Temple and Schur bounds for Fe₄ as a sulfide-bridged cubane

Sites 1, 2, 3 are Fe²⁺ (s = 2); site 4 is Fe³⁺ (s = 5/2). H = Σ J Sᵢ·Sⱼ over 6 bonds (model values, cm⁻¹):
J = 230 on 3–4
J = 220 on 2–4
J = 200 on 1–4
J = 50 on 1–2, 1–3, 2–3
Bound E(S), the lowest energy of total spin S, and find the ground state's spin.

Bounds are rounded outwards (lower ones down, upper ones up), and the squared elements w and the terms of Schur's sum are rounded up. Errors and differences come from the printed numbers.

With S(…) summing spins, H is H₀ = 50 S₁·S₃ + 50 S(1,3)·S₂ + 220 S(1,2,3)·S₄ plus V = −20 S₁·S₄ + 10 S₃·S₄. If S(1,3) and S(1,2,3) have spins a and b, H₀ has Kambe's levels ε = −85 b(b+1) + 110 S(S+1) − 1412.5. Piece by piece,
  −20 S₁·S₄ ≥ −20×2×(5/2) = −100
  10 S₃·S₄ ≥ −10×2×(5/2 + 1) = −70
So V ≥ −100 − 70 = −170.

By Weyl, a sector's nth level is at least its nth ε − 170; ρ is this bound for n = 2. Its first Kambe state has ⟨H⟩ = η ≥ E, where each bond of V adds J × projection factors × the dot product of the groups it joins. V's squared elements w to other states follow from 6j symbols, and only nonzero ones are listed. Temple gives E ≥ η − Σw/(ρ − η) if η < ρ. The Schur complement gives E ≥ L if L < ρ and Σ w/(ε − 170 − L) ≤ η − L.

S = 7/2, 18 multiplets: (a, b) = (4, 6) at ε = −3250, (3, 5) at −2230, (4, 5) at −2230, (2, 4) at −1380, …
  η = −3250 − 20×(1/3)×(−35/2) + 10×(1/3)×(−35/2) = −9575/3, between −3191.6667 and −3191.6666, and ρ = −2400.
  To (3, 5) at −2230: w = (−20 − 10)²×455/264 < 1551.2
  To (4, 5) at −2230: w = (−20 + 10)²×455/792 < 57.45
  Temple: E ≥ −3191.6667 − 1608.65/791.6666 ≥ −3193.70.
  Schur: L = −3193.7 works, as 1551.2/793.7 + 57.45/793.7 ≤ 1.9544 + 0.0724 = 2.0268 ≤ 2.0333.

S = 5/2, 18 multiplets: (a, b) = (3, 5) at ε = −3000, (4, 5) at −3000, (2, 4) at −2150, (3, 4) at −2150, …
  η = −3000 − 20×(3/10)×(−15) + 10×(3/10)×(−15) = −2955. The lowest ε is degenerate, so Weyl's E ≥ −3170 stands.

Diagonalization certifies −3193.29552 ≤ E(7/2) ≤ −3193.29551. Errors from that upper end, relative to η − E ≈ −3191.6666 + 3193.29551 = 1.62891, with Schur and Ritz keeping the lowest Kambe states exactly:
  Weyl: ≥ −3420 (13918%)
  Temple: ≥ −3193.70 (25%)
  1 state: ≥ −3193.7 (25%), ≤ −3191.6666 (100%)
  3 states: ≥ −3193.29601 (0.031%), ≤ −3193.2908 (0.29%)
  6 states: ≥ −3193.29552 (<0.01%), ≤ −3193.29550 (<0.01%)
With the true second level, about −2216.23, in place of ρ, Temple's formula would give −3191.6666 − 1608.65/975.4366 ≈ −3193.316, an error of 1.3%.

For other spins Weyl gives E(3/2) ≥ −2870 from (2, 4), E(1/2) ≥ −2520 from (1, 3), E(9/2) ≥ −2430 from (4, 6), and no less for the rest. So S = 7/2 is lowest, by between −3170 + 3193.29551 = 23.29551 and −2955 + 3193.29552 = 238.29552 cm⁻¹.